A particle in a convex hexagon

The vertices are A(0, 0), B(4, 0), C(6, 3), D(5, 5), E(3, 5) and F(1, 4). Bound the lowest eigenvalue λ of the continuum −∇² with hard walls.

Bounds are rounded outwards (lower ones down, upper ones up), and mean energies are rounded up. Gaps and errors come from the printed bounds.

Each side has a linear function d that vanishes on it, and a point's distance from it is d/|∇d|.

side | function | length | value at (3, 5/2) | length/distance
AB | d₁ = y | 4 | 5/2 | 8/5
BC | d₂ = 2y + 12 − 3x | √13 | 8 | 13/8
CD | d₃ = 15 − 2x − y | √5 | 13/2 | 10/13
DE | d₄ = 5 − y | 2 | 5/2 | 4/5
EF | d₅ = x + 7 − 2y | √5 | 5 | 1
FA | d₆ = 4x − y | √17 | 19/2 | 34/19

The area is S = 22, the perimeter P = 18.2008, and the last column adds up to Q = 7.5837. As 7d₂ + 5d₅ + 4d₆ = 119, the inradius is R ≤ 119/(7√13 + 5√5 + 4√17) ≤ 2.250. With j = 2.4048255… the first zero of J₀, the classical inequalities for convex regions give:

name | inequality | bound
Hersch | λ ≥ (π/2R)² | 0.4873
Makai | λ ≥ (πP/4S)² | 0.4221
Faber–Krahn | λ ≥ πj²/S | 0.8258
Pólya–Szegő | λ ≤ j²Q/2S | 0.9968
Pólya | λ ≤ (πP/2S)² | 1.689

Next, |∇ψ|² = (1/3)(∂xψ)² + (2/21)(∂xψ + 3∂yψ)² + (1/7)(2∂xψ − ∂yψ)². The longest chords in these directions are (21/4)×(1, 0) (between C and (3/4, 3)), (5/3)×(1, 3) (between E and (4/3, 0)) and (17/8)×(2, −1) (between F and (21/4, 15/8)). On a chord t×v, the squared derivative along v costs at least π²/t², so λ ≥ π²(16/1323 + 6/175 + 64/2023) ≥ 0.7699.

Barta's bound is the infimum of −∇²φ/φ for a positive φ. With φ = d₁^0.7 d₂^0.5 d₃^0.8 d₄^0.5 d₅^0.2 d₆^0.9 that ratio is

0.21/d₁² + 3.25/d₂² + 0.8/d₃² + 0.25/d₄² + 0.8/d₅² + 1.53/d₆² − 1.4/(d₁d₂) + 1.12/(d₁d₃) + 0.7/(d₁d₄) + 0.56/(d₁d₅) + 1.26/(d₁d₆) − 3.2/(d₂d₃) + 1/(d₂d₄) + 1.4/(d₂d₅) + 12.6/(d₂d₆) − 0.8/(d₃d₄) + 10.08/(d₃d₆) − 0.4/(d₄d₅) − 0.9/(d₄d₆) − 2.16/(d₅d₆).

Exact Bernstein coefficients on 17 triangles show it to be at least 0.58. At (3.2, 2.8), where d = (2.8, 8, 5.8, 2.2, 4.6, 10), it is 0.5818. This bound is below Faber–Krahn's.

Crouzeix–Raviart elements prove λ₂ ≥ 1.93, so Temple's bound is mean − variance/(1.93 − mean). The trial states are d₁d₂d₃d₄d₅d₆ times a polynomial. The mean energy and variance below belong to the polynomial that is best for Temple, and Rayleigh's upper bound has its own.

degree | terms | mean | variance | Temple | Rayleigh | gap/Rayleigh | time
0 | 1 | 1.094 | 0.5157 | 0.477 | 1.094 | 56% | 5 ms
1 | 3 | 0.9749 | 0.2666 | 0.6957 | 0.9515 | 27% | 7 ms
2 | 6 | 1.0564 | 0.2682 | 0.7493 | 0.9184 | 18% | 8 ms
4 | 15 | 1.09573 | 0.246 | 0.8008 | 0.9016 | 11% | 10 ms
6 | 28 | 1.0958 | 0.2231 | 0.8283 | 0.8975 | 7.7% | 20 ms
8 | 45 | 1.10102 | 0.2126 | 0.8445 | 0.89639 | 5.8% | 40 ms

Lehmann–Goerisch with 681 quintic finite-element functions gives 0.8954413 ≤ λ ≤ 0.8954427. Measured from the latter, Temple's error at degree 8 is about 54 times Rayleigh's. At E, with 153.4°, ψ grows as r^1.17, but these polynomials as r².